The saturation field of the Kondo–Hubbard model on the zigzag ladder

Spin-½ electrons move on an infinite one-dimensional lattice. Each site i also has a localized spin ½, labelled i′. The bonds are of two types:
  α (first neighbours): j–(j+1), with t = 1
  β (second neighbours): j–(j+2), with t = −0.5
Each site has four bonds.

  H = −Σ_bonds t T_ij + Σ_sites [U d_i + J_K S_i·S_i′],

with T_ij = Σ_σ (c†_iσ c_jσ + h.c.), n_i = n_i↑ + n_i↓, d_i = n_i↑ n_i↓ and S_i the spin at i. Here U = 10 and J_K = 6. There is n = 1 electron per site. A field adds −ω times the total Sᶻ. What is the least ω = ω_c at which the state with all spins up is a ground state?

Bounds are rounded outwards (lower ones down, upper ones up), and Lanczos's values of Δ up; a tiny safety margin can shift even round values. Percentages come from the printed bounds.

A lower bound on ω_c. The polarized state cannot hop, and is an eigenstate of H with energy 1.5 per site. If one flipped spin changes H by Δ, a dilute gas of them wins for ω < −Δ. Apply S⁻_i − S⁻_i′, summed over the cells R with phase exp(ikR) at k = π. Lanczos's recursion from this state has the diagonal elements −6, 7, 3.5, 189/38, 96943/14269 and squared couplings 4, 8, 14.25, 6008/1083. Two vectors give Δ = 0.5 − √(42.25 + 4) ≤ −6.3007, and further ones −6.3198, −6.3228 and −6.3230.
A larger basis has every configuration, up to translation, that H reaches in a few steps from a flip within one site. With 50 of them, the lowest Δ is about −6.000 at k = 0, −6.040 at π/6, −6.140 at π/3, −6.245 at π/2, −6.309 at 2π/3, −6.324 at 5π/6 and −6.323 at π. At k = 5π/6 the proved bounds are:
steps | configurations | ω_c is at least
1 | 6 | 6.3221
2 | 10 | 6.3242
Going on to 50 configurations adds nothing at this precision.
The flip can also fall apart. A hole at k = π changes H by at most −4.5000, and a distant down electron at k = π/3 by at most 7.0001, which together prove nothing.

An upper bound. Spread the terms of one cell of H − ωSᶻ − μ Σ n_i over equivalent places in a cluster operator h, or in several (I, II, …). The whole is then a positive sum of symmetric copies of these, so if all spins up is lowest in each, it is an exact ground state. The table has the least ω for which this was proved, with each type of term's total shared equally and with the shares optimized. In equal sharing, each of several clusters counts once for every symmetric copy that it has per cell.
row | sites | bonds | equal weights | optimized | excess over 6.3242 | seconds
(a) | 0 1; 0 2 | 1α; 1β | 8.671 | 7.490 | 18% | 0.1
(b) | 0 1 2 | 2α 1β | 6.561 | 6.561 | 3.7% | <0.1
(c) | 0 1 2 3 | 3α 2β | 6.540 | 6.405 | 1.3% | 0.4

Row (a), with sites numbered from 1 as listed, has bonds α 12 in I and β 12 in II. At ω = 7.5 and μ = 1.213, take
  h on I = −T_12 + 3.106(S_1·S_1′ + S_2·S_2′)/2 + 6.965(d_1 + d_2)/2 − 0.717(n_1 + n_2)/2 − 4.252(Sᶻ_1 + Sᶻ_2)/2 − 3.882(Sᶻ_1′ + Sᶻ_2′)/2.
  h on II = 0.5 T_12 + 2.894(S_1·S_1′ + S_2·S_2′)/2 + 3.035(d_1 + d_2)/2 − 0.496(n_1 + n_2)/2 − 3.248(Sᶻ_1 + Sᶻ_2)/2 − 3.618(Sᶻ_1′ + Sᶻ_2′)/2.
All spins up has −4.0075 and −3.2055. With Sᶻ lower by ½, 1, 3/2, … the lowest levels exceed that by about 0.03, 0.002, 0.77, 0.76, 2.66, 3.97, 6.04, 8.13 on I; 0.20, 0.003, 0.60, 0.46, 2.45, 3.50, 5.44, 6.87 on II. So ω_c ≤ 7.5. The table's 7.490 has a separate certificate, not shown, with less rounded coefficients.

Row (b) has bonds α 12 23, β 13. At ω = 6.57 and μ = 1.232, take
  h = −(T_12 + T_23)/2 + 0.5 T_13 + 4(S_1·S_1′ + S_3·S_3′)/2 + 2 S_2·S_2′ + 6.667(d_1 + d_3)/2 + 3.333 d_2 − 0.821(n_1 + n_3)/2 − 0.411 n_2 − 4.38(Sᶻ_1 + Sᶻ_3)/2 − 2.19 Sᶻ_2 − 4.38(Sᶻ_1′ + Sᶻ_3′)/2 − 2.19 Sᶻ_2′.
All spins up has −6.302. The levels exceed that by about 0.006, 0.003, 0.34, 0.16, 0.73, 0.45, 2.92, 4.54, 6.91, 8.76, 10.96, 13.14. So ω_c ≤ 6.57. The table's 6.561 has a separate certificate.

Row (c) has bonds α 12 23 34, β 13 24. At ω = 6.41 and μ = 4.082, take
  h = −0.502(T_12 + T_34)/2 − 0.498 T_23 + 0.5(T_13 + T_24)/2 + 2.202(S_1·S_1′ + S_4·S_4′)/2 + 3.798(S_2·S_2′ + S_3·S_3′)/2 + 0.434(d_1 + d_4)/2 + 9.566(d_2 + d_3)/2 + 0.382(n_1 + n_4)/2 − 4.464(n_2 + n_3)/2 − 2.327(Sᶻ_1 + Sᶻ_4)/2 − 4.083(Sᶻ_2 + Sᶻ_3)/2 − 2.353(Sᶻ_1′ + Sᶻ_4′)/2 − 4.057(Sᶻ_2′ + Sᶻ_3′)/2.
All spins up has −8.992. The levels exceed that by about 0.005, 0.001, 0.05, 0.04, 0.15, 0.12, 0.36, 0.32, 1.54, 2.59, 3.81, 4.85, 7.67, 8.76, 11.60, 12.82. So ω_c ≤ 6.41. The table's 6.405 has a separate certificate.

Row (c) is best, and equal weights reach only 6.54. Result: 6.3242 ≤ ω_c ≤ 6.405. So no larger complex can lie more than 0.0808 per flip below the best of the trial states. The upper bound comes from the separate certificate for row (c).